Lattice gas on a chain with the infinite-range repulsion 256(3/4)ʳ, altered at short range

Each site of an infinite chain holds at most one classical particle, and every pair at distance r costs V(r) = 256(3/4)ʳ, except that V(3) = 81. Bound the least energy per site, E₀, over all configurations of density θ = 1/5, 5/11, 1/2 or 6/11.

Bounds, including those on the terms of a sum, are rounded outwards (lower ones down, upper ones up). Gaps come from the printed bounds.

Number the particles along the chain. The distance from one to its k-th successor is an integer with mean k/θ. If a potential U is convex, Jensen's inequality says that it costs least when that distance takes only the two nearest integers. Summing over k gives Hubbard's lower bound.

Here V = 192, 144, 81, 81, 243/4, 729/16, … is not convex, as its second difference is −15 at r = 2 and −81/4 at r = 4. The greatest convex U below V differs from it in U(2) = 273/2, U(4) = 1107/16 and U(5) = 459/8.

Another bound treats distances below R exactly, by a linear program over the frequencies of R-site windows. The positive tail can be dropped, or kept as a convex potential by extending it linearly inwards. For R = 4 the extension is 567/4, 243/2 and 405/4 at r = 1, 2 and 3, which leaves 201/4, 45/2 and −81/4 for the windows. Hubbard's bound on the convex part is then added to theirs.

At θ = 1/5, k = 1 costs at least U(5) = 57.375 per particle. Each further step in k adds 5 to the distances, and all those terms add at least 18.901. The sum, times θ, gives E₀ ≥ 15.255. The most even pattern, 10000 repeated, has E ≤ 15.931. Repeating 1001000000 does better, with E ≤ 15.421. So Hubbard's bound leaves a gap of 1.1% of that energy. The table gives the lower bounds from windows, with their gaps.

R | tail dropped | tail kept
4 | 0 (100%) | 11.880 (23%)
6 | 5.400 (65%) | 15.255 (1.1%)
8 | 10.125 (34%) | 15.255 (1.1%)
10 | 11.517 (25%) | 15.297 (0.80%)

So 15.297 ≤ E₀ ≤ 15.421.

At θ = 5/11, k = 1 to 5 cost at least (4U(2) + U(3))/5 = 125.4, (3U(4) + 2U(5))/5 ≥ 64.462, (2U(6) + 3U(7))/5 ≥ 38.728, (U(8) + 4U(9))/5 ≥ 20.503 and U(11) ≥ 10.812 per particle. Each further 5 in k adds 11 to the distances, and all those terms add at least 12.336. The sum, times θ, gives E₀ ≥ 123.74. The most even pattern, 10101010100 repeated, has E ≤ 130.31. Repeating 11010010010 does better, with E ≤ 126.90. So Hubbard's bound leaves a gap of 2.5%.

R | tail dropped | tail kept
4 | 54.68 (57%) | 123.58 (2.6%)
6 | 84.90 (33%) | 126.06 (0.66%)
8 | 102.08 (20%) | 126.58 (0.25%)
10 | 114.15 (10%) | 126.67 (0.18%)

So 126.67 ≤ E₀ ≤ 126.90.

At θ = 1/2, k = 1 costs at least U(2) = 136.5 per particle. Each further step in k adds 2 to the distances, and all those terms add at least 173.33. The sum, times θ, gives E₀ ≥ 154.91. The most even pattern, 10 repeated, has E ≤ 164.58. Repeating 11010010 does better, with E ≤ 158.52. So Hubbard's bound leaves a gap of 2.3%.

R | tail dropped | tail kept
4 | 68.25 (57%) | 155.32 (2.0%)
6 | 106.62 (33%) | 158.10 (0.26%)
8 | 128.81 (19%) | 158.10 (0.26%)
10 | 143.24 (9.6%) | 158.25 (0.17%)

So 158.25 ≤ E₀ ≤ 158.52.

At θ = 6/11, k = 1 to 6 cost at least (U(1) + 5U(2))/6 = 145.75, (U(3) + 2U(4))/3 = 73.125, (U(5) + U(6))/2 ≥ 51.468, (2U(7) + U(8))/3 ≥ 31.324, (5U(9) + U(10))/6 ≥ 18.420 and U(11) ≥ 10.812 per particle. Each further 6 in k adds 11 to the distances, and all those terms add at least 15.686. The sum, times θ, gives E₀ ≥ 189.04. The most even pattern, 11010101010 repeated, has E ≤ 197.68. Repeating 11011010010 does better, with E ≤ 194.27. So Hubbard's bound leaves a gap of 2.7%.

R | tail dropped | tail kept
4 | 92.59 (52%) | 190.94 (1.7%)
6 | 135.70 (30%) | 193.43 (0.43%)
8 | 160.12 (18%) | 193.95 (0.16%)
10 | 176.28 (9.3%) | 194.03 (0.12%)

So 194.03 ≤ E₀ ≤ 194.27.

The linear programs took 0.7 s.